Cutting a seven-site cluster with 13 bonds into fragments: lower bounds in the Hubbard model

The seven sites have one orbital each, and the 13 bonds are 1–2–…–7, 1–7, 2–5, 2–6, 2–7, 3–7, 4–6 and 5–7. The Hamiltonian is H = −t Σ hᵢⱼ + U Σ nᵢ↑nᵢ↓, where hᵢⱼ = Σσ (c†ᵢσ cⱼσ + h.c.) hops along a bond. Here t = 1 and U = 6, so energies are in units of t.

We bound E₀, the lowest energy of this finite lattice model with six electrons, using interacting pieces of at most six sites.

Bounds are rounded outwards (lower ones down, upper ones up), unless marked “about”. Gaps and percentages come from the printed numbers.

From above, the best determinant found, with Sᶻ = 1, gives −4.878 and a Lanczos vector of spin 0 over 1225 determinants gives E₀ ≤ −5.682, with a hopping energy of −7.78. For a lower bound, put xᵢ = nᵢ − 1 and qᵢ = xᵢ²/2. Since Σxᵢ = −1, the on-site terms equal 6Σqᵢ − 3, and any multiple μ(Σxᵢ + 1) can be subtracted. If H is cut into pieces, E₀ is at least the sum of their lowest eigenvalues, each taken over all electron numbers N and spins S (Anderson's bound).

Start with the bonds. Each term is shared equally among those of the 13 pieces that contain it. Here μ = −3.6, which leaves a constant of 0.6. Like pieces share a row.

piece | how many | N, S | energy ≥
−h₁₂ + 3q₁ + 1.2q₂ + 1.8x₁ + 0.72x₂ | 2 | 2, 0 | −1.306
−h₂₃ + 1.2q₂ + 2q₃ + 0.72x₂ + 1.2x₃ | 2 | 2, 0 | −1.379
−h₂₅ + 1.2q₂ + 1.5q₅ + 0.72x₂ + 0.9x₅ | 4 | 2, 0 | −1.440
−h₂₇ + 1.2(q₂ + q₇) + 0.72(x₂ + x₇) | 1 | 2, 0 | −1.489
−h₃₄ + 2(q₃ + q₄) + 1.2(x₃ + x₄) | 1 | 2, 0 | −1.237
−h₄₅ + 2q₄ + 1.5q₅ + 1.2x₄ + 0.9x₅ | 2 | 2, 0 | −1.317
−h₅₆ + 1.5(q₅ + q₆) + 0.9(x₅ + x₆) | 1 | 2, 0 | −1.387

So E₀ ≥ 0.6 − 2×1.306 − 2×1.379 − 4×1.440 − 1.489 − 1.237 − 2×1.317 − 1.387 = −17.277. The pieces' ground states disagree: ⟨q₃⟩ is 0.138 in {3, 4} but 0.164 in {3, 7} (the symmetry-averaged trial state has 0.101). Moving a little of a term to the piece where it contributes the higher energy raises the sum.

The next table tunes the shares, then adds a free-electron piece that spans the whole graph (its minimum is −Σ|one-electron levels|), and then lets overlapping pieces trade terms Sᵢ·Sⱼ, xᵢxⱼ and longer hops that cancel in the sum. Each entry has its own tuned μ. A piece that lies inside a larger one is dropped.

pieces | how many | sites in each | equal | tuned | free piece | trades | gap/hopping energy | seconds
bonds | 13 | 2 | −17.09 | −16.86 | −8.82 | −8.82 | 40% | 0.6
stars (a site and its neighbours) | 4 | 4–6 | −7.38 | −6.74 | −6.72 | −6.54 | 11% | 4.3
connected triples | 25 | 3 | −12.81 | −11.17 | −8.14 | −8.06 | 31% | 2.0
triangles and squares | 11 | 3–4 | −10.86 | −9.67 | −8.06 | −7.84 | 28% | 0.8
connected sets of four | 30 | 4 | −10.38 | −7.85 | −7.44 | −7.25 | 20% | 5.9
fused triangles and squares (joined in pairs where they share a bond) | 4 | 4–6 | −7.41 | −6.31 | −6.31 | −6.28 | 7.7% | 4.7

For the fused triangles and squares, the three steps remove 64%, 0% and 2% of the equal shares' gap. Without the free piece, the tuned bonds and connected triples do worse than simply dropping U, which gives about −10.51.

Here is a whole certificate on the fused triangles and squares, with the shares from the column “tuned” rounded. Here μ = −1.05, which leaves a constant of −1.95. Copies are images under the symmetries of H. A piece's slack is its mean in the symmetry-averaged trial state less its bound.

piece | copies | N, S | energy ≥ | slack
−0.8(h₁₂ + h₁₇) − 0.25(h₂₃ + h₃₇) − 0.4h₂₇ + 4.7q₁ + 2.55(q₂ + q₇) + 0.85x₁ + 0.4(x₂ + x₇) | 1 | 4, 0 | −1.093 | 0.182
−0.1(h₁₂ + h₁₇) − 0.05(h₂₅ + h₂₇ + h₅₇) + 0.65q₁ + 0.35(q₂ + q₇) + 0.1x₁ + 0.05(x₂ + x₇) | 2 | 4, 0 | −0.151 | 0.064
−0.75(h₂₃ + h₃₇) − 0.95(h₂₅ + h₂₆ + h₅₇ + h₆₇) − 0.5h₂₇ − (h₃₄ + h₄₅ + h₄₆ + h₅₆) + 2.75(q₂ + q₇) + 6(q₃ + q₄ + q₅ + q₆) + 0.55(x₂ + x₇) + 1.05(x₃ + x₄ + x₅ + x₆) | 1 | 5, 1/2 | −3.002 | 0.355

So E₀ ≥ −1.95 − 1.093 − 2×0.151 − 3.002 = −6.347. The slacks of all copies add up to 0.665, which is this certificate's gap, and 53% of that lies in the piece on {2, 3, 4, 5, 6, 7}. The best entry in the table of all the cuts gives −6.28 ≤ E₀ ≤ −5.682.